A sum of squares for a p-wave superconductor on a star with four arms

The c are fermion operators, and n = c†c. The number of particles is free. Enclose the lowest eigenvalue E₀ of
  (a) H = 2n₁ + (2c₂c₁ + 2c₃c₁ + 2c₄c₁ + 2c₅c₁ − c†₁c₂ − c†₁c₃ − c†₁c₄ − c†₁c₅ + h.c.)
  (b) H = −2n₁ − n₂ − n₃ − n₄ − n₅ + (c₂c₁ + c₃c₁ + c₄c₁ + c₅c₁ − c†₁c₂ − c†₁c₃ − c†₁c₄ − c†₁c₅ + h.c.)
  (c) H = n₁ − 2n₂ − 2n₃ − 2n₄ − 2n₅ + (2c₂c₁ + 2c₃c₁ + 2c₄c₁ + 2c₅c₁ − c†₁c₂ − c†₁c₃ − c†₁c₄ − c†₁c₅ + h.c.)

Bounds are rounded outwards (lower ones down, upper ones up). Unless stated otherwise, percentages come from the rounded numbers as printed.

(a) The aim is to write the energy as a constant plus squares A†A, whose means cannot be negative. H is unchanged by complex conjugation and the site permutations (2 3 4 5) and (2 3). Average the ground state over the group that these generate, and write ≃ between operators that then have equal means. Then H ≃ 2n₁ + 16c₂c₁ − 8c†₁c₂. Take
  A₁ = 3c₁ − 2c₂ − 2c₃ − 2c₄ − 2c₅ + 4c†₁ + c†₂ + c†₃ + c†₄ + c†₅
    A₁†A₁ = 20 − 7n₁ + 3n₂ + 3n₃ + 3n₄ + 3n₅ + (11c₂c₁ + 11c₃c₁ + 11c₄c₁ + 11c₅c₁ − 10c†₁c₂ − 10c†₁c₃ − 10c†₁c₄ − 10c†₁c₅ + 3c†₂c₃ + 3c†₂c₄ + 3c†₂c₅ + 3c†₃c₄ + 3c†₃c₅ + 3c†₄c₅ + h.c.) ≃ 20 − 7n₁ + 12n₂ + 88c₂c₁ − 80c†₁c₂ + 36c†₂c₃
  A₂ = 3c₁ + c†₂ + c†₃ + c†₄ + c†₅
    A₂†A₂ = 4 + 9n₁ − n₂ − n₃ − n₄ − n₅ + (3c₂c₁ + 3c₃c₁ + 3c₄c₁ + 3c₅c₁ − c†₂c₃ − c†₂c₄ − c†₂c₅ − c†₃c₄ − c†₃c₅ − c†₄c₅ + h.c.) ≃ 4 + 9n₁ − 4n₂ + 24c₂c₁ − 12c†₂c₃
Let W = A₁†A₁ + 3A₂†A₂, and compare it with the energy term by term:
operator | coefficient in W | in 10H
c†₁c₂ | −80 | −80
c₂c₁ | 88 + 3·24 = 160 | 160
n₁ | −7 + 3·9 = 20 | 20
n₂ | 12 + 3·(−4) = 0 | 0
c†₂c₃ | 36 + 3·(−12) = 0 | 0
1 | 20 + 3·4 = 32 | 0
So 10H ≃ W − 32. As ⟨W⟩ ≥ 0, E₀ ≥ −16/5 = −3.2.

For an upper bound, take the state (unnormalized; a ket lists its sites' occupations, and its own creation operators stand in the order of those sites):
  5|00000⟩ − 2|11000⟩ − 2|10100⟩ − 2|10010⟩ − 2|10001⟩ on sites 1, 2, 3, 4 and 5, with ⟨c†₁c₂⟩ = ⟨c†₁c₃⟩ = ⟨c†₁c₄⟩ = ⟨c†₁c₅⟩ = 0, ⟨c₂c₁⟩ = ⟨c₃c₁⟩ = ⟨c₄c₁⟩ = ⟨c₅c₁⟩ = −10/41, ⟨n₁⟩ = 16/41
This gives 0 from the hopping, 16·(−10/41) = −160/41 from the pairing and 2·(16/41) = 32/41 from the site terms. So ⟨H⟩ = −128/41 ≤ −3.1219.

Hence −3.2 ≤ E₀ ≤ −3.1219, a gap of 2.0% of the energy that the trial state gains by hopping and pairing (3.902). Numerically (uncertified) E₀ ≈ −3.1231, so the lower bound has 98% of the slack. Of the unrounded lower bound's slack in the ground state, in shares rounded to add up, the squares in turn hold 72%, 28%.

(b) Average as before. Then H ≃ −2n₁ − 4n₂ + 8c₂c₁ − 8c†₁c₂. Take
  A₁ = 2c₁ + 9c†₅
    A₁†A₁ = 81 + 4n₁ − 81n₅ + (18c₅c₁ + h.c.) ≃ 81 + 4n₁ − 81n₂ + 36c₂c₁
  A₂ = 3c₁ − 3c₂ − 2c₃ − 3c₄ − 3c₅ + 9c†₁ + 9c†₂ + 5c†₄
    A₂†A₂ = 187 − 72n₁ − 72n₂ + 4n₃ − 16n₄ + 9n₅ + (54c₂c₁ + 18c₃c₁ + 42c₄c₁ + 27c₅c₁ + 18c₃c₂ + 12c₄c₂ + 27c₅c₂ − 10c₄c₃ + 15c₅c₄ − 90c†₁c₂ − 6c†₁c₃ − 54c†₁c₄ − 9c†₁c₅ + 6c†₂c₃ − 36c†₂c₄ + 9c†₂c₅ + 6c†₃c₄ + 6c†₃c₅ + 9c†₄c₅ + h.c.) ≃ 187 − 72n₁ − 75n₂ + 282c₂c₁ − 318c†₁c₂
Let W = A₁†A₁ + A₂†A₂:
operator | in W | in 40H
c†₁c₂ | −318 | −320
c₂c₁ | 36 + 282 = 318 | 320
n₁ | 4 − 72 = −68 | −80
n₂ | −81 − 75 = −156 | −160
1 | 81 + 187 = 268 | 0
So 40H ≃ W − 268 − 12n₁ − 4n₂ + 2c₂c₁ − 2c†₁c₂. As ⟨W⟩ ≥ 0 and products of n's have means in [0, 1] and the other terms in [−½, ½], E₀ ≥ (−268 − 12 − 4 − 1 − 1)/40 = −7.15.

For an upper bound, take the state:
  |01110⟩ − |01101⟩ + |01011⟩ − |00111⟩ + 4|11111⟩ on sites 1, 2, 3, 4 and 5, with ⟨c†₁c₂⟩ = ⟨c†₁c₃⟩ = ⟨c†₁c₄⟩ = ⟨c†₁c₅⟩ = 0, ⟨c₂c₁⟩ = ⟨c₃c₁⟩ = ⟨c₄c₁⟩ = ⟨c₅c₁⟩ = −1/5, ⟨n₁⟩ = 4/5, ⟨n₂⟩ = ⟨n₃⟩ = ⟨n₄⟩ = ⟨n₅⟩ = 19/20
This gives 0 from the hopping, 8·(−1/5) = −8/5 from the pairing and −2·(4/5) − 4·(19/20) = −27/5 from the site terms. So ⟨H⟩ = −7.

Hence −7.15 ≤ E₀ ≤ −7, a gap of 9.4% of the energy that the trial state gains by hopping and pairing (1.6). Numerically E₀ ≈ −7.0000, so the lower bound has all of the slack. The squares hold 1%, 29%, and the leftover terms 70%.

(c) Average as before. Then H ≃ n₁ − 8n₂ + 16c₂c₁ − 8c†₁c₂. Take
  A₁ = 3c₁ − 2c₂ − 2c₃ − 2c₄ − 2c₅ + 5c†₁ + 8c†₃
    A₁†A₁ = 89 − 16n₁ + 4n₂ − 60n₃ + 4n₄ + 4n₅ + (10c₂c₁ + 34c₃c₁ + 10c₄c₁ + 10c₅c₁ − 16c₃c₂ + 16c₄c₃ + 16c₅c₃ − 6c†₁c₂ − 46c†₁c₃ − 6c†₁c₄ − 6c†₁c₅ + 4c†₂c₃ + 4c†₂c₄ + 4c†₂c₅ + 4c†₃c₄ + 4c†₃c₅ + 4c†₄c₅ + h.c.) ≃ 89 − 16n₁ − 48n₂ + 128c₂c₁ − 128c†₁c₂ + 48c†₂c₃
  A₂ = 2c₁ + 3c†₂ + c†₅
    A₂†A₂ = 10 + 4n₁ − 9n₂ − n₅ + (6c₂c₁ + 2c₅c₁ − 3c†₂c₅ + h.c.) ≃ 10 + 4n₁ − 10n₂ + 16c₂c₁ − 6c†₂c₃
Let W = A₁†A₁ + 8A₂†A₂:
operator | in W | in 16H
c†₁c₂ | −128 | −128
c₂c₁ | 128 + 8·16 = 256 | 256
n₁ | −16 + 8·4 = 16 | 16
n₂ | −48 + 8·(−10) = −128 | −128
c†₂c₃ | 48 + 8·(−6) = 0 | 0
1 | 89 + 8·10 = 169 | 0
So 16H ≃ W − 169. Thus E₀ ≥ −169/16 = −10.5625.

For an upper bound, take the state:
  3|01110⟩ − 3|01101⟩ + 3|01011⟩ − 3|00111⟩ + 7|11111⟩ on sites 1, 2, 3, 4 and 5, with ⟨c†₁c₂⟩ = ⟨c†₁c₃⟩ = ⟨c†₁c₄⟩ = ⟨c†₁c₅⟩ = 0, ⟨c₂c₁⟩ = ⟨c₃c₁⟩ = ⟨c₄c₁⟩ = ⟨c₅c₁⟩ = −21/85, ⟨n₁⟩ = 49/85, ⟨n₂⟩ = ⟨n₃⟩ = ⟨n₄⟩ = ⟨n₅⟩ = 76/85
This gives 0 from the hopping, 16·(−21/85) = −336/85 from the pairing and 49/85 − 8·(76/85) = −559/85 from the site terms. So ⟨H⟩ = −179/17 ≤ −10.5294.

Hence −10.5625 ≤ E₀ ≤ −10.5294, a gap of 0.84% of the energy that the trial state gains by hopping and pairing (3.953). Numerically E₀ ≈ −10.5311, so the lower bound has 95% of the slack. The squares hold 51%, 49%.